N-representability conditions along a potential curve: starting from 6 electrons in 6 orbitals of methylglyoxal with its C1–C2 bond stretched to 2.10 Å

We compare three geometries.
A. Methylglyoxal (C₃H₄O₂, SMILES CC(=O)C=O, with its heavy atoms numbered from the left), with its C1–C2 bond stretched from 1.49 to 2.10 Å. Bond lengths in Å: C2–O3 1.20; C1–H8 1.09.
B. Methylglyoxal, with its C1–C2 bond stretched from 1.49 to 3.00 Å. Bond lengths in Å: C2–O3 1.20; C1–H8 1.09.
C. Methylglyoxal, with its C1–C2 bond stretched from 1.49 to 3.65 Å. Bond lengths in Å: C2–O3 1.20; C1–H8 1.09.

We keep 6 electrons in 6 localized RHF/6-31G* orbitals, and freeze the other 32. Filled in the mean field: 1 = σ(C1–H8), 2 = π(C2–O3), 3 = σ(C1–C2). Empty: 4 = π*(C2–O3), 5 = σ*(C1–C2), 6 = σ*(C1–H8).

H = Σ h_pq E_pq + ½ Σ (pq|rs)(E_pq E_rs − δ_qr E_ps), where E_pq = a_p†a_q + b_p†b_q, and a and b annihilate up and down electrons. Our bounds are for this finite model, defined by these rounded integrals, with h_pq = h_qp, (pq|rs) = (qp|rs) = (rs|pq) and all others zero. Repulsion integrals under 12 were replaced by their mean field. All energies are in millihartree. H leaves out the nuclear repulsion and the frozen electrons' energy, which change with the geometry, so only the gaps can be compared between geometries. Each integral is given at A/B/C.
h11 = −2414/−2201/−2086, h22 = −2131/−2037/−2012, h33 = −2396/−2082/−2010, h44 = −1858/−1745/−1713, h55 = −2027/−1862/−1771, h66 = −1516/−1300/−1188, h12 = 9/1/0, h13 = −78/−24/−1, h14 = −20/0/0, h15 = −49/−27/0, h16 = −159/−76/−58, h23 = 2/2/3, h24 = −96/−63/−36, h35 = 30/73/87, h36 = −36/−30/−31, h45 = −1/0/0, h46 = 27/6/2, h56 = −26/−51/−85
(11|11) = 696/699/698, (11|22) = 175/136/117, (11|33) = 344/264/223, (11|44) = 199/151/129, (11|55) = 381/349/337, (11|66) = 636/637/636, (22|22) = 588/599/604, (22|33) = 318/307/310, (22|44) = 528/523/521, (22|55) = 326/290/272, (22|66) = 173/135/117, (33|33) = 545/466/462, (33|44) = 396/395/407, (33|55) = 505/396/354, (33|66) = 341/258/219, (44|44) = 565/564/565, (44|55) = 388/331/305, (44|66) = 196/149/127, (55|55) = 517/420/385, (55|66) = 380/343/329, (66|66) = 633/633/632
(13|13) = 14/0/0, (15|15) = 21/22/23, (16|16) = 155/155/155, (23|23) = 0/12/14, (24|24) = 154/150/147, (34|34) = 30/42/48, (35|35) = 151/134/128, (36|36) = 12/0/0, (45|45) = 21/17/15, (56|56) = 19/18/18
(11|14) = 20/0/0, (11|24) = 25/14/0, (11|35) = 103/105/107, (11|36) = 24/21/22, (22|16) = 15/0/0, (22|24) = −94/−100/−102, (22|35) = −88/−88/−88, (22|56) = 0/0/12, (33|13) = 21/13/0, (33|15) = 25/13/0, (33|16) = 64/38/29, (33|24) = 78/78/82, (33|35) = −44/−92/−111, (44|15) = 13/0/0, (44|16) = 20/0/0, (44|24) = 0/14/17, (44|35) = −124/−130/−132, (44|56) = 0/0/14, (55|13) = 16/0/0, (55|15) = 18/0/0, (55|16) = 84/73/70, (55|24) = 57/31/21, (66|13) = 0/−12/0, (66|14) = 18/0/0, (66|16) = −16/−17/−17, (66|24) = 24/14/0, (66|35) = 104/102/103, (66|36) = 19/19/20
(13|15) = 16/15/14, (13|16) = 12/12/12, (13|56) = 12/0/0, (15|56) = 17/17/16, (16|35) = 38/34/32, (23|34) = 16/22/25, (23|45) = −13/−12/−12, (24|35) = −36/−37/−37, (25|34) = −12/0/0, (34|45) = −23/−23/−22, (36|56) = 14/0/0

We want one set of conditions that bounds the energy E of the lowest singlet well at all three geometries. Which are needed where? The variational 2-RDM (two-electron reduced density matrix) lower bound, or bootstrap, is a semidefinite program. Its unknowns are the one- and two-body moments (expectation values), and it minimizes ⟨H⟩ under conditions that the true state meets. The moments that it finds, the minimizer, need not be those of any state. They can be taken real, and averaged over spin rotations. We start with the sum rules ⟨N⟩ = 6, ⟨E_pq N⟩ = 6⟨E_pq⟩ and ⟨S²⟩ = 0, and with ⟨O†O⟩ ≥ 0 for every O that removes two electrons (the P condition), adds two (Q) or moves one (G). At each step we try further conditions, going on to larger ones, up to a limit, if none gains much. We shortlist them by their results, and from that list keep the cheapest that lowers the largest gap at least two thirds as much as the best.

For orbital 1, say, α1 = a1†a1, β1 = b1†b1, α1′ = 1 − α1, n1 = E11, m1 = 2 − n1, S1 is its spin, and z1, s1 and d1 project on zero, single and double occupation. Numbers are computed in floating point unless they are called proved. Proved bounds are rounded outwards. Unproved energies and gains can be off by 1 in their last digit, as we round them so that they add up. Working uses the printed numbers, an expectation value given without working uses the unrounded moments, and a 0 may be a small number rounded.

The upper bounds come from trial states. Their main configurations are given as the number of electrons in each orbital, with their weights rounded down.
At A, the lowest singlet eigenvector is at −8806.652, with 222000 92.6%, 202200 2.9%, 220020 2.5%, 022002 0.72%, 211110 0.43%, 212100 0.21%.
At B, the lowest singlet eigenvector is at −8149.105, with 222000 90.4%, 220020 4.0%, 202200 2.6%, 022002 0.71%, 221010 0.57%, 211110 0.52%.
At C, the lowest singlet eigenvector is at −7953.484, with 222000 90.7%, 220020 3.5%, 202200 2.4%, 221010 0.80%, 022002 0.70%, 211110 0.62%.

Step 1. P, Q and G leave gaps of 4.807, 6.113 and 7.672.

We look at A. We show a few of the moments, rounded, in units of 10⁻⁴. We mostly pick ones that differ a lot from the trial state's, or that a test below depends on.
moment | meaning | trial state | minimizer
m1m2 | holes in σ(C1–H8) times holes in π(C2–O3) | 13 | 155
m2n4 | holes in π(C2–O3) times electrons in π*(C2–O3) | 1306 | 1471
m2n5 | holes in π(C2–O3) times electrons in σ*(C1–C2) | 91 | 269
m3n4 | holes in σ(C1–C2) times electrons in π*(C2–O3) | 110 | 304
n4n5 | electrons in π*(C2–O3) times electrons in σ*(C1–C2) | 91 | 309
E42² | a pair from π(C2–O3) to π*(C2–O3) | −3445 | −3633
E53² | a pair from σ(C1–C2) to σ*(C1–C2) | −3212 | −3366
Against the trial state, the minimizer changes the terms of H that move no electrons by +6.05. Among the others, it saves most on moving a pair from π(C2–O3) to π*(C2–O3) (−2.89), then a pair from σ(C1–C2) to σ*(C1–C2) (−2.32), then two electrons from π(C2–O3) and σ(C1–C2) to π*(C2–O3) and σ*(C1–C2) (−1.44).
With K = n4 + n5 + n6 electrons excited, ⟨K(K − 1)⟩/⟨K⟩ would be 1 for double excitations alone. It is 1.07 in the trial state and 1.62 in the minimizer, whose excitations come in larger bunches.

To find the numbered tests, we scan thousands of simple inequalities at the minimizer, and pick a few that it breaks, favouring short ones with a large estimated gain.

Erdahl's T2 condition is ⟨O†O + OO†⟩ ≥ 0 for any sum O of products of a creator followed by two annihilators. The three-body terms cancel.
(1) This tests the amplitude for moving two electrons from σ(C1–C2) and π*(C2–O3) to π(C2–O3) and σ*(C1–C2) with the T2 operators u = a5†a2a4, v = b5†a2b4 and w = b3†a2b2, writing (u,v) for ⟨u†v + vu†⟩.
(u,u) = ⟨α2α4α5′ + α2′α4′α5⟩ = ⟨½ n4 − ¼ m2n4 + ¼ m2n5 − ¼ n4n5 + ⅓ S2·S4 − ⅓ S2·S5 − ⅓ S4·S5⟩ = ½(755) − ¼(1471) + ¼(269) − ¼(309) + ⅓(−24) − ⅓(8) − ⅓(−8) = −8.25, which is already impossible
(v,v) = ⟨α2β4β5′ + α2′β4′β5⟩ = ⟨½ n4 − ¼ m2n4 + ¼ m2n5 − ¼ n4n5 − ⅓ S2·S4 + ⅓ S2·S5 − ⅓ S4·S5⟩ = ½(755) − ¼(1471) + ¼(269) − ¼(309) − ⅓(−24) + ⅓(8) − ⅓(−8) ≈ 13.1
(w,w) = ⟨α2β2β3′ + α2′β2′β3⟩ = ⟨½ m3 + z2 − ½ m2m3⟩ = ½(654) + 359 − ½(261) = 555.5
(u,v) = ⟨a4†b5†b4a5⟩ = ⟨−⅔ S4·S5⟩ = −⅔(−8) ≈ 5.3
(u,w) = ⟨a5†b2†b3a4⟩ = ⟨⅓ E23E54 + ⅙ E53E24⟩ = ⅓(542) + ⅙(−304) = 130
(v,w) = ⟨b2†b5†b4b3⟩ = ⟨⅙ E23E54 − ⅙ E53E24⟩ = ⅙(542) − ⅙(−304) = 141
For O = 5u + 3v − 2w, (O,O) = 25(−8.25) + 9(13.1) + 4(555.5) + 30(5.3) − 20(130) − 12(141) ≈ −1999, which is impossible. The trial state gives 553. Mixing in 1999/2552 ≈ 78% of the trial state would repair it, so alone it can close at most that much of the gap.

We look at B.
moment | meaning | trial state | minimizer
m1n5 | holes in σ(C1–H8) times electrons in σ*(C1–C2) | 43 | 231
m1n6 | holes in σ(C1–H8) times electrons in σ*(C1–H8) | 328 | 355
m3n4 | holes in σ(C1–C2) times electrons in π*(C2–O3) | 196 | 1035
n4n5 | electrons in π*(C2–O3) times electrons in σ*(C1–C2) | 152 | 1039
E42² | a pair from π(C2–O3) to π*(C2–O3) | −3328 | −3513
Against the trial state, the minimizer changes the terms of H that move no electrons by +4.04. Among the others, it saves most on moving a pair from π(C2–O3) to π*(C2–O3) (−2.77), then a pair from σ(C1–C2) to π*(C2–O3) (−2.54), then two electrons from π(C2–O3) and σ(C1–C2) to π*(C2–O3) and σ*(C1–C2) (−2.41).
⟨K(K − 1)⟩/⟨K⟩ is 2.23, against 1.08 in the trial state.

(2) An odd number of electrons in σ(C1–H8), σ*(C1–C2) and σ*(C1–H8) leaves a net spin. With Y = m1 − n5 − n6 + 1 and T = S1 + S5 + S6, Y + 2Tz is odd, so its square is at least 1, and averaging over rotations gives 3Y² + 4T² ≥ 3.
⟨Y²⟩ = ⟨1 + 3 m1 − n5 − n6 + 2 z1 + 2 d5 + 2 d6 − 2 m1n5 − 2 m1n6 + 2 n5n6⟩ = 10000 + 3(193) − 1096 − 187 + 2(90) + 2(509) + 2(82) − 2(231) − 2(355) + 2(107) = 9700
⟨T²⟩ = ⟨¾ s1 + ¾ s5 + ¾ s6 + 2 S1·S5 + 2 S1·S6 + 2 S5·S6⟩ = ¾(14) + ¾(79) + ¾(22) + 2(4) + 2(−11) + 2(−8) ≈ 56
⟨3Y² + 4T² − 3⟩ = 3(9700) + 4(56) − 30000 = −676, which is impossible. The trial state gives 0.3.

We look at C.
moment | meaning | trial state | minimizer
m2n4 | holes in π(C2–O3) times electrons in π*(C2–O3) | 1183 | 1480
m3n4 | holes in σ(C1–C2) times electrons in π*(C2–O3) | 224 | 968
n4n5 | electrons in π*(C2–O3) times electrons in σ*(C1–C2) | 162 | 1021
E42² | a pair from π(C2–O3) to π*(C2–O3) | −3197 | −3425
E52² | a pair from π(C2–O3) to σ*(C1–C2) | 35 | 974
Against the trial state, the minimizer changes the terms of H that move no electrons by +5.28. Among the others, it saves most on moving a pair from π(C2–O3) to π*(C2–O3) (−3.36), then a pair from σ(C1–C2) to σ*(C1–C2) (−3.26), then a pair from σ(C1–C2) to π*(C2–O3) (−2.99).
⟨K(K − 1)⟩/⟨K⟩ is 2.18, against 1.07 in the trial state.

(3) This tests the amplitude for moving a pair from π(C2–O3) to π*(C2–O3) with the T2 operators u = a5†a2a4, v = b4†a2b5 and w = b2†a4b5.
(u,u) = ⟨α2α4α5′ + α2′α4′α5⟩ = ⟨½ n4 − ¼ m2n4 + ¼ m2n5 − ¼ n4n5 + ⅓ S2·S4 − ⅓ S2·S5 − ⅓ S4·S5⟩ = −38, which is already impossible
(v,v) = ⟨α2β4′β5 + α2′β4β5′⟩ = ⟨½ n5 + ¼ m2n4 − ¼ m2n5 − ¼ n4n5 + ⅓ S2·S4 − ⅓ S2·S5 − ⅓ S4·S5⟩ = 424
(w,w) = ⟨β2′α4β5 + β2α4′β5′⟩ = ⟨1 − ½ m2 − ½ n4 − ½ n5 + ¼ m2n4 + ¼ m2n5 + ¼ n4n5 + ⅓ S2·S4 − ⅓ S2·S5 − ⅓ S4·S5⟩ = 9480
(u,v) = ⟨a5†b5†b4a4⟩ = ⟨½ E54²⟩ = 56
(u,w) = ⟨−a5†b5†b2a2⟩ = ⟨−½ E52²⟩ = −487
(v,w) = ⟨−a4†b4†b2a2⟩ = ⟨−½ E42²⟩ = 1713
For O = 8u − 4v + w, (O,O) = 64(−38) + 16(424) + 9480 − 64(56) + 16(−487) − 8(1713) = −11248, which is impossible. The trial state gives 3887.

(4) An odd number of electrons in π(C2–O3), σ(C1–C2) and π*(C2–O3) leaves a net spin. With Y = m2 + m3 − n4 − 1 and T = S2 − S3 + S4, Y + 2Tz is odd, so 3Y² + 4T² ≥ 3.
⟨Y²⟩ = ⟨1 − m2 − m3 + 3 n4 + 2 z2 + 2 z3 + 2 d4 + 2 m2m3 − 2 m2n4 − 2 m3n4⟩ = 10000 − 784 − 1089 + 3(798) + 2(343) + 2(488) + 2(358) + 2(782) − 2(1480) − 2(968) = 9567
⟨T²⟩ = ⟨¾ s2 + ¾ s3 + ¾ s4 − 2 S2·S3 + 2 S2·S4 − 2 S3·S4⟩ = ¾(99) + ¾(112) + ¾(81) − 2(−33) + 2(−64) − 2(23) = 111
⟨3Y² + 4T² − 3⟩ = 3(9567) + 4(111) − 30000 = −855, which is impossible. The trial state gives 168. So alone it can close at most 855/1023 ≈ 84% of the gap.

T2′ extends T2 by letting each of its two squares add its own single annihilators, on any of the same orbitals, to O. Braces limit O to some orbitals. Three sets in braces give the orbitals for each of O's three factors. Doublet or quartet limits O to that spin. We can ask that a few orbitals have a positive reduced density matrix, with only the electron numbers and spins that the other orbitals can complete. Its higher moments are new unknowns, shared with any other condition on those orbitals.
A condition's cost is its number of Lagrange multipliers: one for an equation or inequality, and r(r + 1)/2 for each spin block with r rows, which makes 2034 for P, Q and G. Its gain is the rise in the bound when we add it and solve again.
To search for good orbitals for a type of condition, we estimate the gains of many choices at one geometry, solve with up to three of the most promising, and list the best at that geometry. Other candidates may just take the orbitals of a numbered test. In all we solve with 21 conditions, and list 12.
condition | cost | gain at A | gain at B | gain at C | largest gap
(1) alone | 1 | 0.854 | 0.066 | 0.181 | 7.491
(2) alone | 1 | 0.056 | 0.274 | 0.738 | 6.934
(4) alone | 1 | 0.041 | 0.225 | 0.630 | 7.042
(1) with any coefficients | 6 | 0.865 | 0.251 | 0.497 | 7.175
T2′ on {2,4} | 81 | 0.001 | 0.073 | 0.190 | 7.482
density matrix of {2,4,5} | 105 | 1.830 | 2.668 | 3.458 | 4.214
density matrix of {1,5,6} | 105 | 0.373 | 0.748 | 1.374 | 6.298
density matrix of {2,3,4} | 105 | 1.687 | 3.017 | 4.082 | 3.590
doublet T2 on {3,5}†{2,3}{2,3,4,5} | 300 | 1.846 | 2.596 | 2.960 | 4.712
T2 on {3,4}†{4,5}{2,3,4} | 308 | 1.554 | 2.118 | 2.574 | 5.098
T2 on {2,4}†{4,5}{2,3,5} | 308 | 1.806 | 2.747 | 3.247 | 4.425
T2 on {2,4,5} | 423 | 0.757 | 1.995 | 2.836 | 4.836
We keep the density matrix of {2,3,4}, and the gaps become 3.120, 3.096 and 3.590.

Step 2. The largest gap is at C.
moment | meaning | trial state | minimizer
z1 | σ(C1–H8) empty | 80 | 91
m1m2 | holes in σ(C1–H8) times holes in π(C2–O3) | 12 | 305
m1n4 | holes in σ(C1–H8) times electrons in π*(C2–O3) | 12 | 299
S1·S5 | spin correlation of σ(C1–H8) and σ*(C1–C2) | 1 | 19
E53 | an electron from σ(C1–C2) to σ*(C1–C2) | 1048 | 999
⟨K(K − 1)⟩/⟨K⟩ is 1.65, against 1.07 in the trial state.

(5) W = S1·S4 − 2 S1·S5 vanishes unless σ(C1–H8) has an unpaired electron. If only orbital 4 has one too, W ≥ −¾, and if only 5 has, W ≥ −½. If both have, W is −¼ in the quartet and ¼ ± ½√7 in the doublets. So, rounding down, W ≥ −(9/8) s1.
⟨(9/8) s1 + S1·S4 − 2 S1·S5⟩ = (9/8)(18) + (−21) − 2(19) ≈ −39, which is impossible. The trial state gives 15.5.

(6) The spin of σ*(C1–C2) can couple to σ(C1–H8) only while that holds one electron, and S1·S5 is −¾ in a singlet and ¼ in a triplet. So S1·S5 ≤ ¼ s1.
⟨¼ s1 − S1·S5⟩ = ¼(18) − 19 = −14.5, which is impossible. The trial state gives 2.9. So alone it can close at most 14.5/17.4 ≈ 83% of the gap.

T1 is like T2, but for products of three annihilators.
We solve with 18 conditions, and list 9.
condition | cost | gain at A | gain at B | gain at C | largest gap
(6) alone | 1 | 0.000 | 0.004 | 0.066 | 3.524
(6) for every choice of orbitals | 30 | 0.003 | 0.037 | 0.082 | 3.508
T2′ on {1,2} | 81 | 0.000 | 0.024 | 0.008 | 3.582
T2′ on {1,5} | 81 | 0.000 | 0.004 | 0.056 | 3.534
density matrix of {3,4,5} | 105 | 0.588 | 0.711 | 0.925 | 2.665
density matrix of {1,4,5} | 105 | 0.124 | 0.031 | 0.081 | 3.509
T1 on {2,3,4,5} | 220 | 1.271 | 1.629 | 1.939 | 1.849
T2 on {2,4}†{2,4}{3,5,6} | 378 | 0.995 | 1.387 | 1.662 | 2.125
doublet T2 on {2,3,4,5}†{2,4}{3,5} | 528 | 1.025 | 1.241 | 1.349 | 2.241
We keep T1 on {2,3,4,5}, and the gaps become 1.849, 1.467 and 1.651.

Step 3. The largest gap is at A.
moment | meaning | trial state | minimizer
d6 | σ*(C1–H8) doubly occupied | 78 | 84
m1m2 | holes in σ(C1–H8) times holes in π(C2–O3) | 13 | 116
m1n4 | holes in σ(C1–H8) times electrons in π*(C2–O3) | 13 | 121
n5n6 | electrons in σ*(C1–C2) times electrons in σ*(C1–H8) | 26 | 88
E42² | a pair from π(C2–O3) to π*(C2–O3) | −3445 | −3502
⟨K(K − 1)⟩/⟨K⟩ is 1.32, against 1.07 in the trial state.

(7) This tests the amplitude for moving an electron from σ(C1–H8) to σ*(C1–C2) with the T2′ operators u = a5†a1a6, v = b6†a1b5 and w = α2′a6.
(u,u) = ⟨α1α5′α6 + α1′α5α6′⟩ = ⟨½ n6 + ¼ m1n5 − ¼ m1n6 − ¼ n5n6 − ⅓ S1·S5 + ⅓ S1·S6 − ⅓ S5·S6⟩ = ½(184) + ¼(97) − ¼(352) − ¼(88) − ⅓(−7) + ⅓(−10) − ⅓(7) ≈ 2.9
(v,v) = ⟨α1β5β6′ + α1′β5′β6⟩ = ⟨½ n5 − ¼ m1n5 + ¼ m1n6 − ¼ n5n6 − ⅓ S1·S5 + ⅓ S1·S6 − ⅓ S5·S6⟩ = ½(630) − ¼(97) + ¼(352) − ¼(88) − ⅓(−7) + ⅓(−10) − ⅓(7) ≈ 353
(w,w) = ⟨α2′α6 + α2′α6′⟩ = ⟨½ m2⟩ = ½(714) = 357
(u,v) = ⟨a6†b6†b5a5⟩ = ⟨½ E65²⟩ = ½(100) = 50
(u,w) = ⟨a5†a1α2′⟩ = ⟨⅙ E51m2 + ⅙ E52E21⟩ = ⅙(−240) + ⅙(−134) ≈ −62
(v,w) = 0
For O = 9u − v + w, (O,O) = 81(2.9) + 353 + 357 − 18(50) + 18(−62) − 2(0) ≈ −1071, which is impossible. The trial state gives 505. So alone it can close at most 1071/1576 ≈ 68% of the gap.

(8) The spin of σ*(C1–H8) can't pair fully with σ(C1–H8), π(C2–O3) and π*(C2–O3) at once. They have spin j ≤ 3/2, and its product with a spin ½ is at least −(j + 1)/2. So S6·(S1 + S2 + S4) ≥ −(5/4) s6.
⟨(5/4) s6 + S1·S6 + S2·S6 + S4·S6⟩ = (5/4)(17) + (−10) + (−13) + (−7) = −8.75, which is impossible. The trial state gives 8.2. So alone it can close at most 8.75/16.95 ≈ 52% of the gap.

We solve with 25 conditions, and list 12. From a long list like this one we also drop some at random, but never the best of all at that geometry.
condition | cost | gain at A | gain at B | gain at C | largest gap
(7) alone | 1 | 0.231 | 0.000 | 0.000 | 1.651
(8) alone | 1 | 0.009 | 0.000 | 0.000 | 1.840
(7) with any coefficients | 6 | 0.238 | 0.000 | 0.000 | 1.651
quartet T1 on {1,2,3,5,6} | 55 | 0.325 | 0.092 | 0.098 | 1.553
T2′ on {1,3} | 81 | 0.012 | 0.001 | 0.002 | 1.837
density matrix of {1,3,6} | 105 | 0.401 | 0.396 | 0.363 | 1.448
density matrix of {1,5,6} | 105 | 0.276 | 0.459 | 0.520 | 1.573
quartet T1 | 210 | 0.370 | 0.097 | 0.124 | 1.527
density matrices of {1,3,5}, {1,3,6}, {1,5,6} and {3,5,6} | 420 | 0.703 | 0.611 | 0.693 | 1.146
density matrix of {1,3,5,6} | 860 | 0.974 | 0.789 | 0.886 | 0.875
T1 on {1,3,4,5,6} | 875 | 0.975 | 0.682 | 0.802 | 0.874
quartet T2 on {1,2,4,5,6}†{1,3,5,6}{2,3,5,6} | 1275 | 0.817 | 0.552 | 0.625 | 1.032
We keep the density matrices of {1,3,5}, {1,3,6}, {1,5,6} and {3,5,6}, and the gaps become 1.146, 0.856 and 0.958.

Step 4. The largest gap is at A.
moment | meaning | trial state | minimizer
m1n4 | holes in σ(C1–H8) times electrons in π*(C2–O3) | 13 | 143
n4n6 | electrons in π*(C2–O3) times electrons in σ*(C1–H8) | 12 | 138
E42² | a pair from π(C2–O3) to π*(C2–O3) | −3445 | −3485
E51n4 | an electron from σ(C1–H8) to σ*(C1–C2), times electrons in π*(C2–O3) | −25 | −173
E51E63 | electrons from σ(C1–H8) to σ*(C1–C2) and from σ(C1–C2) to σ*(C1–H8) | 285 | 166
⟨K(K − 1)⟩/⟨K⟩ is 1.27, against 1.07 in the trial state.

(9) This tests the amplitude for moving an electron from σ(C1–H8) to σ*(C1–C2) with the T2 operators u = b4†a1a6, v = b1†a1a6 and w = b4†a5a6.
(u,u) = ⟨α1β4′α6 + α1′β4α6′⟩ = ⟨½ n6 + ¼ m1n4 − ¼ m1n6 − ¼ n4n6 + ⅓ S1·S4 + ⅓ S1·S6 + ⅓ S4·S6⟩ = ½(182) + ¼(143) − ¼(344) − ¼(138) + ⅓(−3) + ⅓(−12) + ⅓(3) = 2.25
(v,v) = ⟨α1β1′α6 + α1′β1α6′⟩ = ⟨½ m1 − z1 + ⅔ S1·S6⟩ = ½(188) − 83 + ⅔(−12) = 3
(w,w) = ⟨β4′α5α6 + β4α5′α6′⟩ = ⟨½ n4 − ¼ n4n5 − ¼ n4n6 + ¼ n5n6 + ⅓ S4·S5 + ⅓ S4·S6 + ⅓ S5·S6⟩ = ½(717) − ¼(102) − ¼(138) + ¼(47) + ⅓(−35) + ⅓(3) + ⅓(−1) ≈ 299
(u,v) = ⟨b4†b1α1′ − b4†b1α6⟩ = ⟨½ E41m1 − ⅓ E41n6 − ⅙ E61E46⟩ = ½(6) − ⅓(−15) − ⅙(2) ≈ 7.7
(u,w) = ⟨−a5†a1β4 + a5†a1α6⟩ = ⟨−⅓ E51n4 + ⅙ E51n6 − ⅙ E41E54 − ⅙ E61E56⟩ = −⅓(−173) + ⅙(1) − ⅙(90) − ⅙(−1) = 43
(v,w) = ⟨−a5†b1†b4a1⟩ = ⟨⅙ E54m1 − ⅓ E51E14⟩ = ⅙(7) − ⅓(3) ≈ 0.2
For O = 7u − 5v − w, (O,O) = 49(2.25) + 25(3) + 299 − 70(7.7) − 14(43) + 10(0.2) ≈ −655, which is impossible. The trial state gives 281. So alone it can close at most 655/936 ≈ 70% of the gap.

We solve with 17 conditions, and list 10.
condition | cost | gain at A | gain at B | gain at C | largest gap
(9) alone | 1 | 0.054 | 0.000 | 0.000 | 1.092
T2′ on {1,2} | 81 | 0.000 | 0.000 | 0.000 | 1.146
quartet T1 | 210 | 0.174 | 0.021 | 0.057 | 0.972
T2 on {1,3,4}†{1,5}{3,6} | 378 | 0.108 | 0.000 | 0.000 | 1.038
doublet T2 on {1,2,4,6}†{2,4}{1,2,4} | 528 | 0.001 | 0.004 | 0.016 | 1.145
density matrix of {1,4,5,6} | 860 | 0.315 | 0.026 | 0.081 | 0.877
density matrix of {2,4,5,6} | 860 | 0.103 | 0.053 | 0.150 | 1.043
doublet T2 on {1,4,5,6}†{1,6}{1,3,4,6} | 1176 | 0.152 | 0.012 | 0.048 | 0.994
T2′ on {1,2,3,4,5}†{2,4}{3,4,5} | 2470 | 0.436 | 0.085 | 0.061 | 0.897
all of T1 | 2695 | 0.488 | 0.149 | 0.224 | 0.734
We keep all of T1, and the gaps become 0.658, 0.707 and 0.734.

The non-parallelity error, the largest gap less the smallest, has gone from 2.865 to 0.076. For comparison, P, Q and G would leave 0.675, 0.754 and 0.809 with all of T1 at a cost of 2695, or 0.081, 0.073 and 0.067 with all of T2′ at a cost of 30201.

For the conditions that we kept, the Lagrange multipliers write H as a constant plus terms with nonnegative expectation values (a sum-of-squares certificate, too long to print). Rounding them and the trial states, checking in exact arithmetic and rounding the result outwards proves −8807.311 ≤ E(A) ≤ −8806.652, −8149.813 ≤ E(B) ≤ −8149.104 and −7954.219 ≤ E(C) ≤ −7953.483.
Evaluating the certificate in the trial state shows where the remaining gap at C is, rounded so as to add up: 0.017 in P, 0.018 in Q, 0.443 in G, 0.056 in the density matrix of {2,3,4}, 0.010 in the density matrices of {1,3,5}, {1,3,6}, {1,5,6} and {3,5,6} and 0.190 in all of T1. The other condition has under 0.001.